Proving Temple's hypothesis for ¹Σg⁺, ³Σu⁺ and ¹Σu⁺ in B₃¹³⁺ (line, R = 1 bohr)

Two electrons move in the continuum around fixed nuclei: B(1), B(2) and B(3) lie on a line in that order, with spacing R, where R = 1. In atomic units Ĥ = h₁ + h₂ + 1/r₁₂, with h = −∇²/2 − 5/r_B(1) − 5/r_B(2) − 5/r_B(3). Energies omit the nuclear repulsion, 2·25/1 + 25/2 = 62.5. The point group is D∞h, of whose rotations about the z axis only multiples of 45° are used to sort the states. In each of the sectors ¹Σg⁺ (totally symmetric), ³Σu⁺ (transforming like z) and ¹Σu⁺, the levels are E₀ ≤ E₁ ≤ …, with each multiplet counted once. How much repulsion must a bound on E₁ keep for Temple's inequality to bound E₀?

Bounds are rounded outwards (lower ones and ρ down, upper ones up). Gaps and widths come from the printed numbers, and the gaps are rounded up.

For a normalized ψ of K symmetrized correlated Gaussians, λ = ⟨Ĥ⟩ is an upper bound and r = (Ĥ − λ)ψ is the residual. If λ < ρ ≤ E₁, then (Ĥ − E₀)(Ĥ − ρ) ≥ 0, which gives Temple's E₀ ≥ λ − ‖r‖²/(ρ − λ). Even with half its kinetic energy, h is certified to stay above −42. So with T the electrons' kinetic energy and any s > 0, Ĥ + c ≥ (T + s)/2 for c = 84 + s/2. Dividing the product by Ĥ + c discounts the residual's short wavelengths, and gives the weighted bound E₀ ≥ λ − μ(ρ + c)/(ρ − λ) for a certified μ ≥ 2⟨r|(T + s)⁻¹|r⟩. Both norms are rounded up far enough to cover the rounding of λ.

The states of h below −5.65 are counted by the eigenvalues above 1 of its Birman–Schwinger kernel. Expanding that in 1950 Sturmians, with a bound on the rest, shows that eigenvalue number 25 is at most 0.972, so there are only 24: 6×σg + 4×σu + 3×πu + 2×πg + δg + δu. Gaussian orbitals |i⟩ approximate those, and πg + 2×πu + 3×σg + 3×σu more, marked °, allow for correlation. Bounds on their residuals prove h ≥ Σ eᵢ|i⟩⟨i| − 5.65(1 − P), where P projects on all 36. These are the main ones used below, with their radius about the centre of charge, their mean inverse distance from each kind of centre (which shows where they sit) and their e:

orbital | √⟨r²⟩ | ⟨1/r_B(1)⟩ | ⟨1/r_B(2)⟩ | e
1σg | 0.417 | 1.10 | 4.69 | −22.651
1σu | 1.01 | 2.71 | 1.06 | −20.152
2σg | 0.999 | 2.68 | 1.44 | −19.796
2σu | 0.82 | 1.35 | 1.69 | −11.512
3σg | 0.98 | 0.99 | 1.74 | −10.493
4σg | 1.5 | 0.99 | 0.90 | −8.396
3σu | 1.5 | 0.97 | 0.73 | −8.380
5σg | 1.4 | 1.01 | 0.93 | −6.433
4σu | 1.7 | 0.76 | 0.85 | −6.081
7σg° | 1.3 | 1.25 | 1.97 | −4.174
5σu° | 1.4 | 1.76 | 0.96 | −4.089

Without repulsion a configuration has its bare energy, the sum of its e. A state with an electron outside P is only known to lie above −22.651 − 5.65 = −28.301, a ceiling on every bound from these orbitals. Bazley's projection restores part of the repulsion: by Cauchy–Schwarz, 1/r₁₂ is at least the operator that is (Q r₁₂ Q)⁻¹ on a set Q of configurations and 0 elsewhere, so that replacement lowers every level. A bound is set either by an eigenvalue of the matrix inside Q or by something left outside. Q starts from the lowest two configurations. Each later step adds the lowest one outside if that holds the bound down, and otherwise the one that gains most at that step. The first few give a certificate: with their bare energies D on a diagonal and a rounded matrix M ≥ Q r₁₂ Q, completing squares in D + M⁻¹ − x leaves as many negative ones as there are eigenvalues below x. That is done with the exact M⁻¹ and shown rounded, without terms under 0.0005, and rounding M and x can leave it a little below the table's row for the same configurations. The conclusions use each table's last row, and not these short certificates. Each table also shows how far below λ the two bounds on E₀ fall with that ρ, rounded up.

¹Σg⁺ has 9·10/2 (σg⊗σg) + 7·8/2 (σu⊗σu) + 5·6/2 (πu⊗πu) + 3·4/2 (πg⊗πg) + 1·2/2 (δg⊗δg) + 1·2/2 (δu⊗δu) = 96 configurations. With K = 256 (42 s), λ = −42.864094, ‖r‖² = 3.19, s = 20, c = 94 and μ = 1.15×10⁻⁵.

added to Q | its bare energy | ρ set by | ρ | ρ − λ | Temple gap | weighted gap
nothing |  | 1σg 2σg | −42.45 | 0.414094 | 7.71 | 0.001432
(1σg)² | −22.651 − 22.651 = −45.302 | 1σg 2σg | −42.45 | 0.414094 | 7.71 | 0.001432
1σg 2σg | −22.651 − 19.796 = −42.447 | Q's matrix | −41.23 | 1.634094 | 1.96 | 0.000372
1σg 3σg | −22.651 − 10.493 = −33.144 | Q's matrix | −41.18 | 1.684094 | 1.90 | 0.000361
(1σu)² | −20.152 − 20.152 = −40.304 | Q's matrix | −41.15 | 1.714094 | 1.87 | 0.000355
1σg 4σg | −22.651 − 8.396 = −31.047 | Q's matrix | −41.12 | 1.744094 | 1.83 | 0.000349
1σg 7σg° | −22.651 − 4.174 = −26.825 | Q's matrix | −41.09 | 1.774094 | 1.80 | 0.000343
all 96 |  | Q's matrix | −40.96 | 1.904094 | 1.68 | 0.000321

Dropping the repulsion already gives ρ > λ. For the first three, with x = −41.183:

rows of M | rows of M⁻¹, to four decimals | diagonal of D + M⁻¹ − x
0.512  −0.213  −0.110 | 2.2272  0.5064  0.2953 | −1.8918
−0.213  0.987  −0.086 | 0.5064  1.1361  0.1570 | −0.1279
−0.110  −0.086  0.977 | 0.2953  0.1570  1.0706 | 9.1096

The quadratic form is about 9.110(v₃ + 0.032v₁ + 0.017v₂)² − 1.901(v₁ − 0.264v₂)² + 0.0016v₂². Outside Q nothing is below (1σu)² at −40.304, so E₁ ≥ −41.183, against the table's −41.18.

³Σu⁺ has 9·7 (σg⊗σu) + 5·3 (πu⊗πg) + 1·1 (δg⊗δu) = 79 configurations. With K = 256 (41 s), λ = −41.815647, ‖r‖² = 3.15, s = 20, c = 94 and μ = 9.87×10⁻⁶.

added to Q | its bare energy | ρ set by | ρ | ρ − λ | Temple gap | weighted gap
nothing |  | 1σu 2σg | −39.95 | 1.865647 | 1.69 | 0.000286
1σg 1σu | −22.651 − 20.152 = −42.803 | 1σu 2σg | −39.95 | 1.865647 | 1.69 | 0.000286
1σu 2σg | −20.152 − 19.796 = −39.948 | Q's matrix | −39.40 | 2.415647 | 1.31 | 0.000224
2σg 2σu | −19.796 − 11.512 = −31.308 | Q's matrix | −39.38 | 2.435647 | 1.30 | 0.000222
2σg 3σu | −19.796 − 8.380 = −28.176 | Q's matrix | −39.38 | 2.435647 | 1.30 | 0.000222
2σg 5σu° | −19.796 − 4.089 = −23.885 | Q's matrix | −39.38 | 2.435647 | 1.30 | 0.000222
2σg 4σu | −19.796 − 6.081 = −25.877 | Q's matrix | −39.37 | 2.445647 | 1.29 | 0.000221

Dropping the repulsion already gives ρ > λ. For the first three, with x = −39.375:

rows of M | rows of M⁻¹, to four decimals | diagonal of D + M⁻¹ − x
1.112  −0.257  −0.130 | 0.9483  0.1461  0.1310 | −2.4797
−0.257  1.883  −0.239 | 0.1461  0.5672  0.1279 | −0.0058
−0.130  −0.239  1.208 | 0.1310  0.1279  0.8672 | 8.9342

The quadratic form is about 8.934(v₃ + 0.015v₁ + 0.014v₂)² − 2.482(v₁ − 0.058v₂)² + 0.0008v₂². Outside Q nothing is below 1σg 2σu at −34.163, so E₁ ≥ −39.375.

¹Σu⁺ has 9·7 (σg⊗σu) + 5·3 (πu⊗πg) + 1·1 (δg⊗δu) = 79 configurations. With K = 256 (41 s), λ = −41.6457732, ‖r‖² = 2.92, s = 20, c = 94 and μ = 7.43×10⁻⁶.

added to Q | its bare energy | ρ set by | ρ | ρ − λ | Temple gap | weighted gap
nothing |  | 1σu 2σg | −39.95 | 1.6957732 | 1.73 | 0.0002369
1σg 1σu | −22.651 − 20.152 = −42.803 | 1σu 2σg | −39.95 | 1.6957732 | 1.73 | 0.0002369
1σu 2σg | −20.152 − 19.796 = −39.948 | Q's matrix | −37.76 | 3.8857732 | 0.752 | 0.0001076
2σg 2σu | −19.796 − 11.512 = −31.308 | Q's matrix | −37.72 | 3.9257732 | 0.744 | 0.0001066
1σu 3σg | −20.152 − 10.493 = −30.645 | Q's matrix | −37.70 | 3.9457732 | 0.741 | 0.0001061
2σg 3σu | −19.796 − 8.380 = −28.176 | Q's matrix | −37.67 | 3.9757732 | 0.735 | 0.0001053
1σu 5σg | −20.152 − 6.433 = −26.585 | Q's matrix | −37.65 | 3.9957732 | 0.731 | 0.0001048
all 79 |  | Q's matrix | −37.36 | 4.2857732 | 0.682 | 0.0000982

Dropping the repulsion already gives ρ > λ. For the first three, with x = −37.715:

rows of M | rows of M⁻¹, to four decimals | diagonal of D + M⁻¹ − x
0.975  −0.175  0.083 | 1.0964  0.3761  −0.0379 | −3.9916
−0.175  0.497  −0.131 | 0.3761  2.2062  0.2342 | −0.0268
0.083  −0.131  1.101 | −0.0379  0.2342  0.9390 | 7.3460

The quadratic form is about 7.346(v₃ − 0.005v₁ + 0.032v₂)² − 3.992(v₁ − 0.095v₂)² + 0.0014v₂². Outside Q nothing is below 1σg 2σu at −34.163, so E₁ ≥ −37.715.

Below, E₀ is enclosed by λ and the smallest gap. Separate Ritz calculations bound E₁ from above. The width of E₀'s enclosure is given relative to the ionization energy (the ion's ground energy, from a separate trial function, less this level's upper bound: −22.646 + 42.864 = 20.218 for ¹Σg⁺, −22.646 + 41.815 = 19.169 for ³Σu⁺, −22.646 + 41.645 = 18.999 for ¹Σu⁺).

sector | leading configurations of E₀ → E₁ (uncertified) | E₀ | width | E₁ | E₁ − E₀
¹Σg⁺ | (1σg)² (85%) → 1σg 2σg (81%) | [−42.864415, −42.864094] | 0.0016% | [−40.96, −40.805] | [1.904, 2.060]
³Σu⁺ | 1σg 1σu (over 99%) → 1σu 2σg (over 99%) | [−41.815868, −41.815647] | 0.0012% | [−39.37, −39.354] | [2.445, 2.462]
¹Σu⁺ | 1σg 1σu (98%) → 1σu 2σg (97%) | [−41.6458714, −41.6457732] | 0.00052% | [−37.36, −37.059] | [4.285, 4.587]

The lowest triplet is ³Σu⁺, as the same methods give ³Σg⁺ ≥ −41.433, ³Πu ≥ −33.222, ³Πg ≥ −31.510 and at least −29.583 in every other sector.